A waveguide of width 4 with three bulges

x | 0 | 3 | 9 | 13 | 15 | 21 | 23 | 29 | 35
ceiling | 4 | 7 | 5 | 5 | 3 | 5 | 4 | 6 | 4
floor | 0 | 0 | 0 | 0 | 0 | 0 | 0 | 0 | 0

Two hard walls run straight between these heights, and level beyond them. Bound the eigenvalues λₙ of −∇² below the continuum.

Bounds are rounded outwards (lower ones down, upper ones up), and all levels with the potential V are rounded down. Gaps and percentages come from the printed numbers.

The continuum's edge is π²/16 = 0.6168503. A cross-section of width w costs at least V = π²/w², so the lowest level of −f″ + Vf is a lower bound. Trial states f(x) times the local transverse ground state instead see W = V + (π²(a² + ab + b²)/3 + (a − b)²/4)/w², where a and b are the floor's and ceiling's slopes. So every level of −f″ + Wf is an upper bound (Born–Huang).

x | w | a, b | Ww²
0 to 3 | 4 to 7 | 0, 1 | 4π²/3 + 1/4 = 13.41
3 to 9 | 7 to 5 | 0, −1/3 | 28π²/27 + 1/36 = 10.26
9 to 13 | 5 | 0, 0 | π² = 9.870
13 to 15 | 5 to 3 | 0, −1 | 4π²/3 + 1/4 = 13.41
15 to 21 | 3 to 5 | 0, 1/3 | 28π²/27 + 1/36 = 10.26
21 to 23 | 5 to 4 | 0, −1/2 | 13π²/12 + 1/16 = 10.75
23 to 29 | 4 to 6 | 0, 1/3 | 28π²/27 + 1/36 = 10.26
29 to 35 | 6 to 4 | 0, −1/3 | 28π²/27 + 1/36 = 10.26

At the energy edge − κ², the solution that decays on the left starts with f′/f = κ. By Sturm, a level lies lower exactly if f has a node or ends with f′/f < −κ. In unit steps, integrate with each step's least V at κ = 0.56, and with its largest W at κ = 0.49. The integration carries unrounded values.

to x | w there | least V | f′/f | largest W | f′/f
1 | 5 | 0.395 | 0.420 | 0.838 | 0.625
2 | 6 | 0.274 | 0.274 | 0.536 | 0.487
3 | 7 | 0.201 | 0.132 | 0.372 | 0.325
4 | 20/3 | 0.201 | 0.023 | 0.231 | 0.128
5 | 19/3 | 0.222 | −0.059 | 0.256 | 0.001
6 | 6 | 0.246 | −0.125 | 0.285 | −0.093
7 | 17/3 | 0.274 | −0.176 | 0.320 | −0.167
8 | 16/3 | 0.307 | −0.209 | 0.361 | −0.220
9 | 5 | 0.347 | −0.209 | 0.411 | −0.239
10 | 5 | 0.395 | −0.151 | 0.395 | −0.289
11 | 5 | 0.395 | −0.073 | 0.395 | −0.381
12 | 5 | 0.395 | 0.017 | 0.395 | −0.584
13 | 5 | 0.395 | 0.104 | 0.395 | −1.349
14 | 4 | 0.395 | 0.175 | 0.838 | node
15 | 3 | 0.617 | 0.397 | 1.490 | –
16 | 10/3 | 0.888 | 0.667 | 1.140 | –
17 | 11/3 | 0.734 | 0.659 | 0.924 | –
18 | 4 | 0.617 | 0.591 | 0.763 | –
19 | 13/3 | 0.526 | 0.515 | 0.641 | –
20 | 14/3 | 0.453 | 0.441 | 0.547 | –
21 | 5 | 0.395 | 0.371 | 0.471 | –
22 | 9/2 | 0.395 | 0.338 | 0.531 | –
23 | 4 | 0.487 | 0.388 | 0.672 | –
24 | 13/3 | 0.526 | 0.437 | 0.641 | –
25 | 14/3 | 0.453 | 0.409 | 0.547 | –
26 | 5 | 0.395 | 0.357 | 0.471 | –
27 | 16/3 | 0.347 | 0.296 | 0.411 | –
28 | 17/3 | 0.307 | 0.231 | 0.361 | –
29 | 6 | 0.274 | 0.164 | 0.320 | –
30 | 17/3 | 0.274 | 0.115 | 0.320 | –
31 | 16/3 | 0.307 | 0.107 | 0.361 | –
32 | 5 | 0.347 | 0.136 | 0.411 | –
33 | 14/3 | 0.395 | 0.199 | 0.471 | –
34 | 13/3 | 0.453 | 0.287 | 0.547 | –
35 | 4 | 0.526 | 0.390 | 0.641 | –

The first ends above −0.56 with no node, so no level is below 0.3032. The second has a node, so λ₁ ≤ 0.3768. These and finer steps give these levels, where with V only the first is a bound:

step | levels with V | with W
1 | 0.3070, 0.3732, 0.4610, 0.5098, 0.5860, 0.6030 | 0.3757, 0.4329, 0.5414, 0.6037
1/4 | 0.3211, 0.3882, 0.4772, 0.5361, 0.60822, 0.6167952 | 0.3577, 0.4136, 0.5208, 0.5770
1/32 | 0.3256, 0.3929, 0.4822, 0.5441, 0.61368 | 0.3528, 0.4085, 0.5154, 0.5690

Cutting off a lead 1.5 widths down with a Robin wall of coefficient κ leaves a tail that costs at least its threshold minus κ². So λₙ is at least the smaller of that and the cut region's n-th level, which finite elements bound by Lehmann–Goerisch. The same functions, with tails that decay at the rate κ, give upper bounds. Binding is the edge minus the upper bound.

n | κ | lower | upper | binding/edge | gap/binding
1 | 0.5222 | 0.344020 | 0.344021 | 44.2% | 0.00037%
2 | 0.4614 | 0.403856 | 0.403858 | 34.5% | 0.00094%
3 | 0.3365 | 0.503532 | 0.503535 | 18.4% | 0.0026%
4 | 0.2381 | 0.560124 | 0.560128 | 9.20% | 0.0071%

Neumann cuts at x = 0 and 35 leave level 5 at or above 0.6267, so exactly four levels lie below the edge. Of the binding energies of the first four, in steps of 1/32, V gives 107%, 105%, 119% and 128%, and W gives 97%, 98%, 90% and 84%. The stepped V also has one spurious level.